Bazley's bounds for a two-electron quantum dot

Two electrons in ℝ² have H = ½(p₁² + p₂² + r₁² + r₂²) + V in oscillator units, with V = 0.5/r at distance r. In effective atomic units that is ω = 4. E is the second level with relative angular momentum 2 (a singlet) and an unexcited centre of mass.

Bounds are rounded outwards (lower ones down, upper ones up). Gaps and other percentages come from the printed numbers.

Write the state as f(r) times the free r² exp(−r²/4). On f, H = 4 + K + V, and means ⟨…⟩ have the weight r⁵ exp(−r²/2). Here Krᵏ = k rᵏ − k(k + 4) rᵏ⁻², so Kr² = −12 + 2r² and Kr⁴ = −32r² + 4r⁴. ⟨Krᵏ⟩ = 0 and ⟨r⟩ = μ = (15/8)√(π/2) ≈ 2.349964 give ⟨r⁻¹⟩ = (1/5)μ, ⟨r²⟩ = 6, ⟨r³⟩ = 7μ, ⟨r⁴⟩ = 48, ⟨r⁵⟩ = 63μ, ⟨r⁶⟩ = 480, ⟨r⁷⟩ = 693μ, ⟨r⁸⟩ = 5760 and ⟨r⁹⟩ = 9009μ.

K has eigenfunctions f₀ = 1, f₁ = 1 − (1/6)r² and f₂ = 1 − (1/3)r² + (1/48)r⁴, at 0, 2 and 4, and ⟨f₁²⟩ = ⟨1 − (1/3)r² + (1/36)r⁴⟩ = 1 − 2 + 4/3 = 1/3 and ⟨f₂²⟩ = ⟨1 − (2/3)r² + (11/72)r⁴ − (1/72)r⁶ + (1/2304)r⁸⟩ = 1 − 4 + 22/3 − 20/3 + 5/2 = 1/6. If P projects on the first n, Schwarz's inequality gives Bazley's V ≥ P(PV⁻¹P)⁻¹P. K plus this smaller operator is an n × n matrix with all other levels untouched, so its levels are lower bounds. V⁻¹ = r/0.5 needs
⟨f₀|r|f₀⟩ = ⟨r⟩ = μ
⟨f₀|r|f₁⟩ = ⟨r − (1/6)r³⟩ = μ − (7/6)μ = −(1/6)μ
⟨f₁|r|f₁⟩ = ⟨r − (1/3)r³ + (1/36)r⁵⟩ = μ − (7/3)μ + (7/4)μ = (5/12)μ
⟨f₀|r|f₂⟩ = ⟨r − (1/3)r³ + (1/48)r⁵⟩ = μ − (7/3)μ + (21/16)μ = −(1/48)μ
⟨f₁|r|f₂⟩ = ⟨r − (1/2)r³ + (11/144)r⁵ − (1/288)r⁷⟩ = μ − (7/2)μ + (77/16)μ − (77/32)μ = −(3/32)μ
⟨f₂|r|f₂⟩ = ⟨r − (2/3)r³ + (11/72)r⁵ − (1/72)r⁷ + (1/2304)r⁹⟩ = μ − (14/3)μ + (77/8)μ − (77/8)μ + (1001/256)μ = (187/768)μ.
Normalized, V⁻¹ ≈ [[4.700, −1.357, −0.2398], [−1.357, 5.875, −1.869], [−0.2398, −1.869, 6.866]], which is inverted before rounding.
For n = 2, inverting and adding K gives [[0.2280, 0.0526], [0.0526, 2.1824]], with second eigenvalue 1.2052 + √(0.9772² + 0.0526²) ≈ 2.184 < 4, so E − 4 ≥ 2.183.
For n = 3, inverting and adding K gives [[0.2318, 0.0614, 0.0248], [0.0614, 2.2026, 0.0573], [0.0248, 0.0573, 4.1621]], with second eigenvalue 2.203 < 6, so E − 4 ≥ 2.202.

From above, ⟨1/r − (1/6)r⟩ = (1/5)μ − (1/6)μ = (1/30)μ and ⟨1/r − (1/3)r + (1/36)r³⟩ = (1/5)μ − (1/3)μ + (7/36)μ = (11/180)μ give the Ritz matrix [[0.2350, 0.0678], [0.0678, 2.2154]], with second eigenvalue 1.2252 + √(0.9902² + 0.0678²) ≈ 2.218. Here are the bounds on E − 4, with gaps relative to V's shift of this level, about 0.214.
n | lower | upper | gap
2 | 2.183 | 2.218 | 16%
3 | 2.202 | 2.215 | 6.1%
4 | 2.2082 | 2.2140 | 2.7%
8 | 2.2126 | 2.2138 | 0.56%
16 | 2.21348 | 2.21369 | 0.098%
32 | 2.213642 | 2.213678 | 0.017%
The last step divides the gap by 0.098/0.017 ≈ 5.8 ≈ 2^2.5, and 98% of the rest is the lower bound's, measured from the middle of the final enclosure. Even functions miss the cusp f′(0)/f(0) = 1/10. Inner projections and Rayleigh–Ritz on 6 powers of r, odd ones included (20 ms), give 2.213677396 ≤ E − 4 ≤ 2.213677427. Altogether 6.213677396 ≤ E ≤ 6.213677427.